Delsarte–Yudin bounds for 61 particles on the sphere S² with the Riesz repulsion 1/r⁵

N = 61 classical particles lie on the unit sphere in ℝ³, and r is the chord between two. The energy E sums 1/r⁵ over all 1830 pairs, and E₀ is its minimum.

Bounds are rounded outwards (lower ones down, upper ones up). Gaps come from the printed bounds, and shares of the gap are rounded so that they add up.

With t = x·y = 1 − r²/2, a pair has f(t) = 1/(2 − 2t)^(5/2). The zonal polynomials of S² are P₁ = t, P₂ = (3t² − 1)/2, P₃ = (5t³ − 3t)/2, P₄ = (35t⁴ − 30t² + 3)/8, P₅ = (63t⁵ − 70t³ + 15t)/8, P₆ = (231t⁶ − 315t⁴ + 105t² − 5)/16, … By the addition theorem, each structure factor S_k = 1 + (2/61) Σ_pairs P_k(t) is a sum of squares. For h = Σ c_k P_k,
E = 1860.5 c₀ − 30.5 h(1) + Σ_pairs (f − h) + 30.5 Σ_(k≥1) c_k S_k,
so E₀ ≥ 1860.5 c₀ − 30.5 h(1) if h ≤ f and c₁, c₂, … ≥ 0.

Where should h touch f? The uniform moments are ⟨t^j⟩ = 0, 1/3, 0, 1/5, 0, 1/7, 0, 1/9, 0, … If S₁ to S_m vanished, a particle's 60 partners would have Σ t^j = 61⟨t^j⟩ − 1 = −1, 58/3, −1, 56/5, −1, 54/7, −1, 52/9, −1, … up to j = m. Rule m, the Gauss or Radau quadrature for these sums, puts w partners at each root t of a polynomial. As f's derivatives are nonnegative, its Hermite interpolant there is an h ≤ f. Each has c_k ≥ 0, and proves E₀ ≥ 30.5 Σ w f. The last column is the rule's own 1 + Σ w P_(m+1)(t), which no real configuration can make negative. The table skips some m, and its entries are calculated from the unrounded t and w.
m | polynomial | t (w) | f(t) | lower bound | S_(m+1)
1 | 60t + 1 | −0.017 (60) | 0.1696 | 310 | −29
2 | (t + 1)(177t − 55) | −1 (14.99), 0.311 (45.01) | 0.03125, 0.4482 | 629 | −32
3 | 171t² + 6t − 55 | −0.585 (29.95), 0.550 (30.05) | 0.05590, 1.300 | 1242 | −22
4 | (t + 1)(275t² − 98t − 55) | −1 (6.65), −0.303 (30.68), 0.660 (22.67) | 0.03125, 0.09118, 2.615 | 1899 | −23
5 | 260t³ + 15t² − 150t − 3 | −0.779 (16.6), −0.020 (26.58), 0.741 (16.82) | 0.04187, 0.1682, 5.199 | 2824 | −17
7 | 1575t⁴ + 140t³ − 1290t² − 60t + 123 | −0.864 (10.35), −0.356 (19.42), 0.309 (19.47), 0.823 (10.76) | 0.03724, 0.08260, 0.4448, 13.36 | 4707 | −14
10 | (t + 1)(7161t⁵ − 1995t⁴ − 6510t³ + 1330t² + 1085t − 95) | −1 (1.63), −0.810 (9.38), −0.414 (14.26), 0.083 (15.36), 0.549 (12.49), 0.871 (6.89) | 0.03125, 0.04008, 0.07435, 0.2193, 1.295, 29.73 | 6887 | −10
12 | (t + 1)(8151t⁶ − 990t⁵ − 9405t⁴ + 900t³ + 2565t² − 150t − 95) | −1 (1.15), −0.865 (6.75), −0.573 (10.8), −0.179 (12.81), 0.242 (12.49), 0.616 (10.01), 0.881 (6) | 0.03125, 0.03721, 0.05699, 0.1170, 0.3530, 1.930, 36.37 | 7451 | −4.0
13 | degree 7 | −0.958 (3.26), −0.784 (7.24), −0.493 (10.33), −0.123 (11.94), 0.270 (11.72), 0.624 (9.61), 0.882 (5.91) | 0.03295, 0.04156, 0.06488, 0.1321, 0.3878, 2.042, 37.09 | 7501 | 3.5
At m = 14, the rule has a root outside (−1, 1). Rule 13 has S₁₅ = 14, S₁₆ = −2.7, S₁₇ = −4.6, S₁₈ = 1.9, S₁₉ = −1.0.

For an explicit h of degree 5, round the nodes to −0.8, −0.8, 0, 0, 0.7, 0.7 (doubled where h is tangent). Calculated unrounded and shown to 4 decimals, f's divided differences are
order 0: 0.0407, 0.0407, 0.1768, 0.1768, 3.5861, 3.5861
order 1: 0.0565, 0.1701, 0.4419, 4.8705, 29.8841
order 2: 0.1421, 0.3398, 6.3264, 35.7338
order 3: 0.2471, 3.9911, 42.0105
order 4: 2.496, 25.3463
order 5: 15.2335
h = 0.0407 + 0.0565(t + 0.8) + 0.1421(t + 0.8)² + 0.2471(t + 0.8)²t + 2.496(t + 0.8)²t² + 15.2335(t + 0.8)²t²(t − 0.7)
= 0.1768 + 0.4419t − 4.6897t² − 3.0714t³ + 16.2062t⁴ + 15.2335t⁵
= 1.8548 + 5.1278 P₁ + 6.1342 P₂ + 5.5419 P₃ + 3.7043 P₄ + 1.9344 P₅.
Here f − h = (t + 0.8)²t²(t − 0.7)² f⁽⁶⁾(ξ)/720 ≥ 0, h(1) = 24.297 and E₀ ≥ 2709.

Rule 13 violates S₁₆ ≥ 0. Linear programs go further, with h ≤ f proved in interval arithmetic.
degree | k > 13 held at S_k ≈ 0 | nearest shells t (w) with w ≥ 0.01, uncertified | lower bound | next S_k ≤ −0.002 (k ≤ 36) | seconds
16 | 16 | 0.271 (11.66), 0.625 (9.59), 0.882 (5.91) | 7503 | S₁₇ = −7.3 | 0.1
17 | 16, 17 | 0.281 (11.2), 0.626 (9.48), 0.882 (5.89) | 7510 | S₁₈ = −6.0 | 0.1
18 | 16, 17, 18 | 0.299 (10.1), 0.629 (9.32), 0.883 (5.87) | 7518 | S₁₉ = −7.4 | 0.2
19 | 16, 17, 18, 19 | 0.351 (6.62), 0.633 (9), 0.883 (5.85) | 7529 | S₂₀ = −6.5 | 0.1
36 | 16, 17, 18, 19, 20, 21, 22, 23, 24, 27, 28, 31, 32, 33, 34, 35, 36 | 0.562 (5.28), 0.667 (5.11), 0.884 (5.75) | 7561 | – | 0.2

The best of 1000 numerical descents has, numerically, the point group C1, 61 inequivalent sites and the Delaunay coordinations 5 (×12), 6 (×49), with t from −1 to 0.903. Its verified energy gives 7561 ≤ E₀ ≤ 7762. Relative to the upper bound, the gap is 96% at degree 1, 92% at 2, 84% at 3, 76% at 4, 64% at 5, 39% at 7, 11% at 10, 4.0% at 12, 3.4% at 13, 3.3% at 16, 3.2% at 17, 3.1% at 18, 3.0% at 19 and 2.6% at 36.

Of the remaining gap of 201, Σ (f − h) supplies 52.6% (all shares are uncertified, and from unrounded values). Here the trial's pairs are assigned to the relaxed optimum's nearest shell in t, for the first 7 of 16:
r | partners, relaxed | partners, trial | share of gap
0.483 | 5.75 | 5.84 | 50.0%
0.816 | 5.11 | 4.92 | 2.1%
0.935 | 5.28 | 5.74 | 0.4%
1.198 | 8.50 | 7.77 | 0.1%
1.327 | 4.32 | 4.33 | under 0.1%
1.428 | 0.74 | 2.36 | under 0.1%
1.521 | 8.31 | 5.34 | under 0.1%
The S_k supply 47.4%, with 19.7% from those that the next table leaves out. Forbidding P_k at degree 36 adds the last column to the relative gap. A 0 means zero within the solvers' tolerance.
k | c_k | relaxed S_k | trial S_k | share of gap | loss
1 | 28.7 | 0 | 1.1×10⁻⁵ | under 0.1% | 96%
2 | 42.2 | 0 | 0.00034 | 0.2% | 92%
10 | 11.3 | 0 | 0.037 | 6.4% | 13%
11 | 6.05 | 0 | 0.027 | 2.5% | 7.4%
12 | 2.61 | 0 | 0.094 | 3.7% | 2.7%
13 | 0.718 | 0 | 0.69 | 7.6% | 0.48%
14 | 0 | 7.6 | 7.9 | 0% | 0
15 | 0 | 4.7 | 1.5 | 0% | 0
16 | 0.309 | 0 | 1.6 | 7.3% | 0.31%

No slack term can exceed the gap, so a ground state has every r ≥ 0.3 (by interval bounds on the last f − h; the trial's least is 0.441) and S₁ ≤ 201/(30.5c₁) ≤ 0.23, or |Σx| ≤ 3.8.